¹¹⁶Sn in the d5/2–g7/2–s1/2–d3/2–h11/2 shell model with a Gaussian force

¹¹⁶Sn is modelled as 16 neutrons outside an inert ¹⁰⁰Sn core, in the finite basis of the orbits 1d5/2, 0g7/2, 2s1/2, 1d3/2 and 0h11/2 at ε = 0, 0.2, 2.4, 2.6 and 3 MeV. They interact only through the force v exp(−r₁₂²/b²), for oscillator orbitals of length b, with v = −24 MeV in spin singlets and 0 MeV in triplets. Bound the ground-state energy E, the lowest of 3.2×10⁷ levels.

Bounds are rounded outwards (lower ones down, upper ones up). Gaps come from the printed numbers, and each set of other percentages is rounded to sum to 100%, counting any unlisted rest.

Some diagonal elements of the interaction V, in MeV:
g7/2–g7/2, J = 0, 2, 4, 6: −1.07, −0.51, −0.24, −0.12
g7/2–s1/2, J = 3, 4: 0, −0.35
g7/2–d3/2, J = 2…5: −0.61, −0.17, −0.20, −0.04
s1/2–s1/2, J = 0: −1.23
s1/2–d3/2, J = 1, 2: 0, −0.51
d3/2–d3/2, J = 0, 2: −0.79, −0.26
Between J = 0 pairs in d5/2, g7/2, s1/2, d3/2, h11/2, V ≈ [−1.19, −0.38, −0.48, −0.97, −0.46; −0.38, −1.07, −0.16, −0.31, −1.01; −0.48, −0.16, −1.23, −0.39, −0.21; −0.97, −0.31, −0.39, −0.79, −0.37; −0.46, −1.01, −0.21, −0.37, −1.17].

Average over all determinants of (d5/2)⁶ (g7/2)⁸ (s1/2)². Pair counts times means of the unrounded V are 15·(−0.36084) for d5/2–d5/2, 48·(−0.22981) for d5/2–g7/2, 12·(−0.31946) for d5/2–s1/2, 28·(−0.26482) for g7/2–g7/2, 16·(−0.19702) for g7/2–s1/2 and 1·(−1.22655) for s1/2–s1/2. With Σε = 6.4, this centroid gives E ≤ −25.67.

H is the sum over 120 pairs of V + (ε₁ + ε₂)/15, whose lowest eigenvalues are at least −2.856 (J = 0⁺), −1.807 (J = 2⁺), −1.253 (J = 0⁺), −1.195 (J = 4⁺) and −0.851 (J = 9⁻). So E ≥ 120·(−2.856) ≥ −342.72. By Yang's bound one pair state holds at most 16·18/(2·32) = 9/2 pairs, so filling the multiplets gives E ≥ (9/2)·(−2.856) + (45/2)·(−1.807) + (9/2)·(−1.253) + (81/2)·(−1.195) + 48·(−0.851) ≥ −148.40.

Minimizing ⟨H⟩ over two-body density matrices that obey necessary conditions gives a lower bound. Coupled to good angular momentum, the matrix has 160 entries. D, Q and G require ⟨O†O⟩ ≥ 0 for O = aa, a†a† and a†a, and T1 and T2 require ⟨O†O + OO†⟩ ≥ 0 for a†a†a† and a†a†a, in blocks labelled by the rank and parity of O. Where a row's optimum clearly violates a block not yet imposed, one is named.
conditions | blocks, largest size | E ≥ | gap | violated eigenvalue | time
D | 17, 9 | −342.66 | 21913% | G(1⁺): −12 | 40 ms
DQ | 34, 9 | −331.26 | 21122% | G(1⁺): −7.0 | 80 ms
DG | 37, 14 | −28.55 | 100% | Q(0⁺): −0.38 | 0.2 s
DQG | 54, 14 | −28.14 | 72% | T2(3/2⁻): −0.062 | 0.2 s
+T1 | 81, 37 | −27.95 | 58% | T2(3/2⁺): −0.023 | 1 s
+T2 | 112, 118 | −27.59 | 33% | – | 14 s
From above, Hartree–Fock (0.1 s) gives −25.69 and seniority 0 (110 states, 0.1 s) gives −27.11. So −27.59 ≤ E ≤ −27.11 MeV, with the lower bound from the +T2 row, whose own certificate isn't printed. Gaps to that upper bound are shares of 1.44 MeV, the trial state's gain below the centroid, and include that state's own error.

In the trial state, the DQG certificate's squares make up its gap of 1.03 MeV (G 73%, D 15%, Q 12%). Of its 20 G blocks, these matter most. Listed, from unrounded values, are the lowest eigenvalue at the DQ optimum, the MeV lost if the block is dropped, its squares' value in the trial state, and the main transitions in its leading square.
block | eigenvalue | loss | value | transitions
(1⁺) | −7.00 | 18 | 0.03 | 34% d5/2→d5/2, 26% d3/2→d5/2, 24% h11/2→h11/2
(2⁻) | −7.00 | 1.6 | 0.22 | 95% h11/2→g7/2, 5% g7/2→h11/2
(3⁺) | −7.00 | 0.86 | 0.02 | 49% h11/2→h11/2, 24% d5/2→d5/2, 16% s1/2→d5/2
(3⁻) | −7.00 | 0.53 | 0.15 | 57% h11/2→g7/2, 39% h11/2→d5/2
(4⁻) | −7.00 | 0.43 | 0.13 | 47% h11/2→g7/2, 41% h11/2→d3/2, 5% h11/2→d5/2
(2⁺) | −7.00 | 0.13 | 0.09 | 34% d3/2→d5/2, 20% s1/2→d5/2, 11% d5/2→g7/2
(5⁻) | −7.00 | 0.11 | 0.04 | 46% h11/2→g7/2, 19% h11/2→s1/2, 18% h11/2→d3/2
(5⁺) | −7.00 | 0.053 | <0.001 | 56% h11/2→h11/2, 22% g7/2→g7/2, 18% d5/2→d5/2

The orbits' occupations (uncertified), and the number of pairs in the fullest J = 0 state, with I the total spin:
optimum | d5/2 | g7/2 | s1/2 | d3/2 | h11/2 | pairs | ⟨I²⟩
DQ | 3.00 | 4.00 | 1.00 | 2.00 | 6.00 | 120.00 | −4368.0
DQG | 5.73 | 7.63 | 0.89 | 1.20 | 0.54 | 1.48 | 0.0
+T1 | 5.74 | 7.60 | 0.94 | 1.20 | 0.52 | 1.65 | 0.1
+T2 | 5.77 | 7.67 | 0.91 | 1.23 | 0.43 | 1.60 | 1.6
Hartree–Fock | 5.96 | 7.99 | 0.74 | 1.31 | 0 | 1.00 | 4.5
seniority 0 | 5.77 | 7.65 | 0.88 | 1.26 | 0.44 | 1.80 | 0

With ⟨H⟩ ≤ −27.11 added, the last rung proves that the lowest state has, on average, 5.22 to 6.00 nucleons in d5/2, 6.80 to 7.99 in g7/2, 0.02 to 1.94 in s1/2, 0.15 to 2.32 in d3/2 and 0.03 to 1.42 in h11/2. So s1/2 holds at least 0.06 fewer than the 2 of simple filling.